Sum-rule bounds on the π polarizability of benzonitrile

Benzonitrile, C₇H₅N, is the planar ring C(CN)–CH–CH–CH–CH–CH, numbered 1 to 6 in that order, with C7–N8 on C1. The ring atoms lie on a circle in the yz plane, with z pointing from its centre to C1 and numbers increasing from +z towards +y, and outside bonds are radial. Its bonds, and their symmetric copies, are C1–C2 = 1.41, C2–C3 = 1.40, C3–C4 = 1.40, C1–C7 = 1.44, C7–N8 = 1.16 and C–H = 1.09 Å. Ĥ is the Coulomb Hamiltonian of 8 π electrons (46 more are frozen) in 8 orbitals: π₁² π₂² π₃² π₄² of Hartree–Fock (RHF) in cc-pVDZ, and the 4 virtual π combinations closest to the STO-3G space. Its rounded integrals define a finite-basis problem, not the continuum one. Energies are in Eh, with totals counted from E(RHF) = −322.461 Eh. The Fock levels are π₁ −0.548 (24% on C1), π₂ −0.478 (34% on N8), π₃ −0.362, π₄ −0.355 (29% on C1), π₅ 0.165 (26% on C4), π₆ 0.212, π₇ 0.349 (31% on C7) and π₈ 0.465 (23% on C1). Percentages are uncertified weights of orbitals on atoms and, below, of vectors in excitations i → a of the RHF determinant (only the largest are listed).

ψ is the lowest of 924 ¹A₁ states (in C₂v). An excited state n, at ω above it, has strength s = |⟨n|Z|ψ⟩|², where Z sums the electrons' coordinates. Bound α_zz = 2Σs/ω, and likewise α_yy, in atomic units, from the sums m_k = Σsωᵏ, which are expectation values in ψ, and a sharp floor under ω. Bounds are rounded outwards. Widths are taken from the printed bounds; other table entries, intermediate steps and diagnostics use unrounded values.

Z takes ψ into 923 excited ¹A₁ states, as 51% π₄ → π₅, 27% π₃ → π₆ and 5.5% π₂ → π₇. The lowest (20% π₂ → π₅) has ω ≥ Δ = 0.350. Both ψ and Δ come from an untimed diagonalization, and are then verified. The sums are m₀ = 7.52589, m₁ = 3.16064, m₂ = 1.38266 and m₃ = 0.643878. Putting every ω at Δ gives Unsöld's α_zz ≤ 2m₀/Δ = 15.052/0.350 ≈ 43.1. The mean is a₁ = m₁/m₀ = 0.41997, so by convexity α_zz ≥ 15.052/0.41997 ≈ 35.8. With the variance b₁² = m₂/m₀ − a₁² ≈ 0.00735, the worst case is a 2×2 matrix with elements a₁, b₁ and a* that has one level at Δ. That needs a* = 0.350 + 0.00735/(0.41997 − 0.350) ≈ 0.4550, so α_zz ≤ 15.052/(0.41997 − 0.00735/0.4550) ≈ 37.3. From m₃ the true element is a₂ ≈ 0.7233, and 15.052/(0.41997 − 0.00735/0.7233) ≈ 36.72 is a lower bound again. In general the sums through m_2k fix k Lanczos steps, and α_zz = 2m₀/(a₁ − b₁²/(a₂ − b₂²/…)). As the derivatives of 1/ω alternate in sign, this is too low when cut off after a_k (Gauss), and too high when closed by the a* that puts a pole at Δ (Radau):
k | a_k | b_k | a* | α_zz ≥ | ≤ | width/middle
1 | 0.4200 | 0.08571 | 0.4550 | 35.8 | 37.3 | 4.1%
2 | 0.7233 | 0.2509 | 0.5845 | 36.72 | 36.89 | 0.46%
3 | 1.049 | 0.3938 | 0.6837 | 36.810 | 36.837 | 0.073%
4 | 1.146 | 0.4555 | 0.7992 | 36.8242 | 36.8291 | 0.013%

The 4 steps take 5 ms. At k = 2, Gauss puts the rounded strengths 7.039 at 0.397 and 0.487 at 0.746, and Radau 3.098 at 0.350, 4.290 at 0.454 and 0.138 at 0.924. The uncertified spectrum's main lines are 0.271 at 0.351 (20% π₂ → π₅), 1.84 at 0.360 (61% π₄ → π₅) and 4.35 at 0.410 (69% π₃ → π₆). Radau's pole at Δ gives 48% of its bound, but the real level only 4.2% of α_zz. The upper side has 38% of the unrounded slack. The oscillator strengths sum to 2m₁ = 6.32, against 8 active electrons.

Y takes ψ into 840 excited ¹B₂ states, as 39% π₃ → π₅, 38% π₄ → π₆ and 7.2% π₃ → π₇. The lowest (41% π₃ → π₅) has ω ≥ Δ = 0.233. Here m₀ = 4.396, so α_yy ≤ 8.792/0.233 ≈ 37.8, and then:
k | a_k | b_k | a* | α_yy ≥ | ≤ | width/middle
1 | 0.4349 | 0.08044 | 0.2650 | 20.2 | 21.5 | 6.2%
2 | 0.8156 | 0.2711 | 0.3665 | 20.59 | 20.72 | 0.63%
3 | 0.9207 | 0.4149 | 0.5437 | 20.631 | 20.658 | 0.13%

By each table's last row, the difference α_zz − α_yy lies in [16.1662, 16.1981], and its sign is settled at k = 1. At a frequency ν < 0.350, 2/ω becomes 1/(ω − ν) + 1/(ω + ν). At k = 4, the ν² coefficient of α_zz lies in [231.62, 232.22], and α_zz(ν) in:
ν | k = 1 | k = 2 | k = 4
0.1 | [37.9, 40.0] | [39.14, 39.43] | [39.302, 39.316]
0.21 | [47.7, 54.0] | [50.5, 52.0] | [51.20, 51.36]
0.32 | [85.4, 175.6] | [102, 146] | [111, 125]